The hyperfine ground state of an organic triplet with 14 nuclei

A spin 1, S₁, has H = Σ A S₁·I (model values, MHz) with 1 × ¹H (I = 1/2, A = 60), 1 × ¹H (I = 1/2, A = 12), 2 × ¹⁴N (I = 1, A = 10), 4 × ¹H (I = 1/2, A = 5), 2 × ¹H (I = 1/2, A = −2) and 4 × ¹³C (I = 1/2, A = −20). Bound the lowest energy E₀.

Bounds are rounded outwards (lower ones down, upper ones up), term by term in the sums for δ. Errors come from the printed bounds.

E₀ is at least the sum of the minima of H's parts, and for spins a ≤ b a dot product lies between −a(b+1) and ab. Nucleus by nucleus, E₀ ≥ −60×(1/2)×(1 + 1) − 12×(1/2)×(1 + 1) − 2×10×1×(1 + 1) − 4×5×(1/2)×(1 + 1) − 2×2×1×(1/2) − 4×20×1×(1/2) = −174.

Call the groups' total spins S₂ to S₇. A star of bonds has no sign problem, so by Perron–Frobenius the ground state has each at its largest size, K = 1/2 for S₂, 1/2 for S₃, 2×1 = 2 for S₄, 4×1/2 = 2 for S₅, 2×1/2 = 1 for S₆ and 4×1/2 = 2 for S₇. Lieb–Mattis gives its total spin, S = |1/2 + 1/2 + 2 + 2 − 1 − 2 − 1| = 1. The collinear state gives E₀ ≤ −1×(60×1/2 + 12×1/2 + 10×2 + 5×2 + 2×1 + 20×2) = −108, and group by group E₀ ≥ −60×(1/2)×(1 + 1) − 12×(1/2)×(1 + 1) − 10×1×(2 + 1) − 5×1×(2 + 1) − 2×1×1 − 20×1×2 = −159.

Slice the couplings into nested layers, each with one coupling to a sum of spins S(…):
  48 S₁·S₂ ≥ −48×(1/2)×(1 + 1) = −48
  2 S₁·S(2,3) ≥ −2×1×(1 + 1) = −4
  5 S₁·S(2,3,4) ≥ −5×1×(3 + 1) = −20
  5 S₁·S(2,3,4,5) ≥ −5×1×(5 + 1) = −30
  −2 S₁·S₆ ≥ −2×1×1 = −2
  −20 S₁·S₇ ≥ −20×1×2 = −40
So E₀ ≥ −144.

The negative couplings give at least −42, and the positive ones can be treated another way. Split S₁ into 2 spins 1/2, and minimize each alone. For spin 1/2 and A > 0 the ground state has every group up and the central spin down, mixed with single flip-flops. Its energy is −ΣAK/2 − δ, where the secular equation reads δ = Σ A²K/(2ΣAK + 2δ − A). Here 2ΣAK = 132 and A²K = 60²×1/2 = 1800, 12²×1/2 = 72, 10²×2 = 200, 5²×2 = 50. The right side falls with δ, so upper and lower bounds alternate, starting from half the largest A:
  δ ≤ 30 gives δ ≥ 1800/132 + 72/180 + 200/182 + 50/187 ≥ 13.63 + 0.4 + 1.09 + 0.26 = 15.38
  δ ≥ 15.38 gives δ ≤ 1800/102.76 + 72/150.76 + 200/152.76 + 50/157.76 ≤ 17.52 + 0.48 + 1.31 + 0.32 = 19.63
  δ ≤ 19.63 gives δ ≥ 1800/111.26 + 72/159.26 + 200/161.26 + 50/166.26 ≥ 16.178 + 0.452 + 1.24 + 0.3 = 18.17
  δ ≥ 18.17 gives δ ≤ 1800/108.34 + 72/156.34 + 200/158.34 + 50/163.34 ≤ 16.615 + 0.461 + 1.264 + 0.307 = 18.647
So E₀ ≥ −42 − 2×(132/4 + 18.647) = −145.294. That does not improve on the layers.

From above, couple spins of sizes a and b to c (a ⊗ b → c), step by step. In a coupled state Sᵢ acts as gᵢS(X) (projection theorem), with g = 1 at first. Joining X to Y adds the energy G times the product S(X)·S(Y), where G = Σ A gᵢgⱼ over the bonds between them:
  Align S(1,7) to 3: g = 1/3 for spin 1 and 2/3 for spin 2, inner bonds −20×2 = −40.
  Align S(3,4,5) to 9/2: g = 1/9 for spin 1/2 and 4/9 for spin 2.
  S(1,7) with S₂, 3 ⊗ 1/2 → 5/2: product (8.75 − 12 − 0.75)/2 = −2, G = 60×(1/3) = 20, energy −40; g scales by (12 − 2)/8.75 = 8/7 and −1/7.
  S(1,2,7) with S₆, 5/2 ⊗ 1 → 7/2: product (15.75 − 8.75 − 2)/2 = 2.5, G = −2×(8/21) = −16/21, energy −40/21; g scales by (8.75 + 2.5)/15.75 = 5/7 and 2/7.
  S(1,2,6,7) with S(3,4,5), 7/2 ⊗ 9/2 → 1: product (2 − 15.75 − 24.75)/2 = −19.25, G = 12×(1/9)×(40/147) + 10×(40/147)×(4/9) + 5×(40/147)×(4/9) = 320/147, energy −880/21.
So E₀ ≤ −2×40 − 40/21 − 880/21 = −2600/21, with S = 1.

Diagonalizing 585 states certifies −130.65 ≤ E₀ ≤ −130.64 MHz. Measured from the upper end, and relative to the 22.64 that it gains below the collinear state, the errors are 192% for nuclei, 125% for groups, 59% for layers, 65% for δ and 30% for the coupled state. At total Sᶻ = 1, ⟨Sᶻ⟩ ≈ −0.435 for S₁, 0.193 for S₂, 0.272 for S₃, 1.128 for S₄, 1.317 for S₅, −0.499 for S₆ and −0.976 for S₇.